Bosons at fillings 1/2, 2 and 20 of the n = 1 Landau level, above a metal gate

Spinless bosons on the infinite plane are confined to the n = 1 Landau level, with ν particles per flux quantum. Lengths are in magnetic lengths. A metal plane at distance 3 gives each charge an opposite image. The pair potential is v(r) = 1/r − 1/√(r² + 36), with transform v̂(k) = 2π(1 − exp(−6k))/k. The level's form factor is F = 1 − (1/2)x, with x = k². We bound ε, the least interaction energy per particle less the uniform mean field, in this projected model.

Bounds are rounded outwards: lower ones and their terms down, and upper ones (the trial states' energies) up. Gaps and percentages come from the printed numbers.

The guiding centres Rⱼ have a structure factor s = ⟨|Σⱼ exp(ik·Rⱼ)|²⟩/N ≥ 0, averaged over angles and without the mean density's peak. Write x = k² and [f] = ∫s f exp(−x/2) dx. A particle has on average aₘ = 2ν − 2(−1)ᵐ + [Lₘ] ≥ 0 partners of relative angular momentum m, with Laguerre's Lₘ(x). The statistics make aₘ = 0 for odd m. With U = (1 − (1/2)x)² v̂/(4π), ε = ε₀ + [U]/2, where ε₀ = −½∫U exp(−x/2) dx = −0.3926, rounded down. Since s ≥ 0, any W ≤ U has [W] ≤ [U]. A certificate is a W whose moment the constraints bound from below. Interval arithmetic proves each inequality for all x > 0.

ν = 1/2.
W = −0.051L₁ + 0.073L₂ + 0.006L₃ = 0.028 − 0.113x + 0.091x²/2 − 0.006x³/6 ≤ U

x | 0.5 | 1 | 2 | 3 | 4 | 7 | 10 | 13.5
U | 0.3920 | 0.1247 | 0 | 0.0722 | 0.2500 | 1.181 | 2.530 | 4.499
W | −0.0173 | −0.0405 | −0.0240 | 0.0715 | 0.2400 | 1.124 | 2.448 | 4.335

So [W] = 0.236 − 0.056ν + 0.073a₂, and ε ≥ −0.3926 + 0.1040 = −0.2886.

ν = 2.
W = −0.0477L₁ + 0.0604L₂ + 0.0023L₃ = 0.015 − 0.08x + 0.0673x²/2 − 0.0023x³/6 ≤ U

x | 0.5 | 1 | 2.6 | 4 | 7 | 10 | 15 | 26.6
U | 0.3920 | 0.1247 | 0.0279 | 0.2500 | 1.181 | 2.530 | 5.454 | 14.67
W | −0.0166 | −0.0317 | 0.0277 | 0.2089 | 0.9724 | 2.197 | 5.093 | 14.48

So [W] = 0.2116 − 0.03ν + 0.0604a₂, and ε ≥ −0.3926 + 0.0758 = −0.3168.

ν = 20.
W = −0.0022L₁ + 0.0101L₂ − 0.0181L₃ + 0.0018L₅ = −0.0084 + 0.0273x − 0.0262x²/2 + 0.0001x³/6 + 0.009x⁴/24 − 0.0018x⁵/120 ≤ U

x | 0.5 | 1 | 1.9 | 4 | 7 | 10 | 17.1
U | 0.3920 | 0.1247 | 0.0009 | 0.2500 | 1.181 | 2.530 | 6.892
W | 0.0020 | 0.0062 | 0.0008 | −0.0271 | 0.1948 | 1.221 | 6.843

So [W] = 0.0572 + 0.0168ν + 0.0101a₂, and ε ≥ −0.3926 + 0.1966 = −0.1960.

From above, a condensate with one vortex in each cell of area 2π has ε = νΣU(G²) exp(−G²/2), over nonzero reciprocal vectors. The triangular lattice's first shells, of six each, have G² = 4π/√3 times 1, 3 and 4, where U = 1.282, 10.47 and 16.94. The table sums all shells, unrounded, and its rectangular lattice is the best of 93 shapes tried.

State | ν = 1/2 | ν = 2 | ν = 20
triangular vortex lattice | 0.103 | 0.412 | 4.113
square vortex lattice | 0.094 | 0.376 | 3.756
rectangular vortex lattice, sides 1 : √7 | 0.027 | 0.106 | 1.055

Optimized lower bounds follow, first from the pair constraints up to a given m, and last with one group of them left out.

Constraints | ν = 1/2 | ν = 2 | ν = 20 | Time
s ≥ 0 alone | −0.393 | −0.393 | −0.393 | –
m ≤ 1 | −0.393 | −0.393 | −0.393 | 0.03 s
m ≤ 3 | −0.287 | −0.317 | −0.379 | 0.06 s
m ≤ 5 | −0.287 | −0.309 | −0.195 | 0.04 s
m ≤ 7 | −0.286 | −0.309 | −0.195 | 0.05 s
m ≤ 11 | −0.286 | −0.306 | −0.173 | 0.08 s
m ≤ 15 | −0.286 | −0.305 | −0.170 | 0.1 s
m ≤ 19 | −0.286 | −0.305 | −0.170 | 0.1 s
m ≤ 19 without the statistics' zeros | −0.313 | −0.393 | −0.393 | –
m ≤ 19 without aₘ ≥ 0 | −0.378 | −0.364 | −0.189 | –

With gaps relative to |ε₀|:
At ν = 1/2, −0.286 ≤ ε ≤ 0.027 (80%).
At ν = 2, −0.305 ≤ ε ≤ 0.106 (105%).
At ν = 20, −0.170 ≤ ε ≤ 1.055 (312%).

The first amplitudes at the relaxations' optima are uncertified, and 0 means under 0.0005.

m | 0 | 2 | 4 | 6
pseudopotential Vₘ | 0.457 | 0.309 | 0.131 | 0.0856
ν = 1/2: aₘ with pair constraints | 0.36 | 0 | 6.99 | 0
in the best trial state | 1.63 | 1.01 | 2.76 | 3.61
ν = 2: aₘ with pair constraints | 6.32 | 0 | 15.43 | 12.48
in the best trial state | 6.51 | 4.03 | 11.03 | 14.42
ν = 20: aₘ with pair constraints | 82.81 | 0 | 99.07 | 143.34
in the best trial state | 65.13 | 40.33 | 110.31 | 144.23